Certified correlations of the spin-½ Heisenberg chain with a three-spin term

Each site n ∈ ℤ has a spin Sₙ of length ½ (ħ = 1), and

H = Σₙ [Sₙ·Sₙ₊₁ + SˣₙSᶻₙ₊₁Sˣₙ₊₂ + SʸₙSᶻₙ₊₁Sʸₙ₊₂].

Bound the mean of O = SˣₙSᶻₙ₊₁Sˣₙ₊₂ + SʸₙSᶻₙ₊₁Sʸₙ₊₂, averaged over n, in every ground state, and then other correlations.

Bounds, including those on probabilities, are rounded outwards (lower ones down, upper ones up). Widths and probabilities come from the printed bounds.

The spectrum of O runs from −0.25 to 0.25. A matrix-product state of bond dimension χ = 48 has energy at most U = −0.4547 per site. A ground state of H is a trial state for H + tΣₙO, so if that operator's energy is at least L(t), then t⟨O⟩ ≥ L(t) − U.

For t = 1, that operator is the sum of the translates of

K = 0.15 S₁·S₂ + 0.35 S₂·S₃ + 0.35 S₃·S₄ + 0.15 S₄·S₅ + 0.6 (Sˣ₁Sᶻ₂Sˣ₃ + Sʸ₁Sᶻ₂Sʸ₃) + 0.8 (Sˣ₂Sᶻ₃Sˣ₄ + Sʸ₂Sᶻ₃Sʸ₄) + 0.6 (Sˣ₃Sᶻ₄Sˣ₅ + Sʸ₃Sᶻ₄Sʸ₅).

The lowest sectors of K begin at −0.463 for total Sᶻ = −3/2, −0.5552 for −½ and −0.530 for ½. So ⟨O⟩ ≥ (−0.556 + 0.4547)/1 ≥ −0.102.

For t = −1, take

K = (1/6) S₁·S₂ + (1/3) S₂·S₃ + (1/3) S₃·S₄ + (1/6) S₄·S₅.

The sectors of K begin at −(2 + √13)/12 ≈ −0.4671 for total Sᶻ = ±½, −0.287 for ±3/2 and 0.25 for ±5/2. So ⟨O⟩ ≤ (−0.468 + 0.4547)/(−1) ≤ 0.014.

Averaged over translations, any state's density matrix on S₁…S₇ has equal marginals on its first and last six spins. Minimizing the energy over all such matrices, at round values of t picked with hindsight from the optimization below, gives:

t | L(t) | ⟨O⟩
−2 | −0.474 | ≤ 0.010
−1 | −0.457 | ≤ 0.003
−0.5 | −0.458 | ≤ 0.007
0.5 | −0.493 | ≥ −0.077
1 | −0.514 | ≥ −0.060
2 | −0.612 | ≥ −0.079

With t optimized for each side, and shown rounded, the interval closes as follows. Each row rests on separate certificates, which are not printed. Widths are fractions of the operator's spectral range.

cluster | L(0) | best t (lower, upper) | ⟨O⟩ | width | time
S₁S₂S₃ | −0.584 | 3.2, −1.264 | −0.214 to 0.040 | 51% | 0.03 s
S₁…S₄ | −0.502 | 1.29, −2.0 | −0.094 to 0.024 | 24% | 0.05 s
S₁…S₅ | −0.491 | 1.62, −1.37 | −0.082 to 0.010 | 18% | 0.06 s
S₁…S₆ | −0.475 | 1.0, −1.67 | −0.066 to 0.008 | 15% | 0.1 s
S₁…S₇ | −0.474 | 1.3, −1.3 | −0.058 to 0.002 | 12% | 0.2 s

Without any U, S₁…S₇ allows −0.177 to 0.177; with U = −0.259 (χ = 1), −0.168 to 0.081; with U = −0.44 (χ = 2), −0.068 to 0.012; with U = −0.4526 (χ = 4), −0.059 to 0.003.

The same method bounds other means. The last two columns, from the density matrix that gives L(0) and from the trial state, are uncertified.

operator | spectral range | proved on S₁…S₇ | width | at L(0) | trial state
Sₙ·Sₙ₊₁ | 1 | −0.457 to −0.397 | 6.0% | −0.437 | −0.431
SˣₙSᶻₙ₊₁Sˣₙ₊₂ + SʸₙSᶻₙ₊₁Sʸₙ₊₂ | 0.5 | −0.058 to 0.002 | 12% | −0.037 | −0.024
SᶻₙSᶻₙ₊₁ | 0.5 | −0.170 to −0.091 | 16% | −0.127 | −0.133
SˣₙSˣₙ₊₁ + SʸₙSʸₙ₊₁ | 1 | −0.325 to −0.268 | 5.7% | −0.310 | −0.298
SᶻₙSᶻₙ₊₂ | 0.5 | −0.015 to 0.098 | 23% | 0.035 | 0.046
SˣₙSˣₙ₊₂ + SʸₙSʸₙ₊₂ | 1 | 0.085 to 0.225 | 14% | 0.159 | 0.137
SᶻₙSᶻₙ₊₃ | 0.5 | −0.093 to 0.030 | 25% | −0.015 | −0.029
SˣₙSˣₙ₊₃ + SʸₙSʸₙ₊₃ | 1 | −0.223 to −0.061 | 16% | −0.149 | −0.112
SᶻₙSᶻₙ₊₄ | 0.5 | −0.049 to 0.086 | 27% | −0.015 | 0.015

These averages over n have consequences. The spins Sₙ and Sₙ₊₁ are entangled for at least some n, as −0.397 < −0.25, the limit for separable states, and form a singlet with mean probability 64.7 to 70.7%. The spins Sₙ and Sₙ₊₁ are entangled for at least some n, as −0.268 < −0.25. The signs of ⟨SˣₙSᶻₙ₊₁Sˣₙ₊₂ + SʸₙSᶻₙ₊₁Sʸₙ₊₂⟩, ⟨SᶻₙSᶻₙ₊₂⟩, ⟨SᶻₙSᶻₙ₊₃⟩ and ⟨SᶻₙSᶻₙ₊₄⟩ stay open.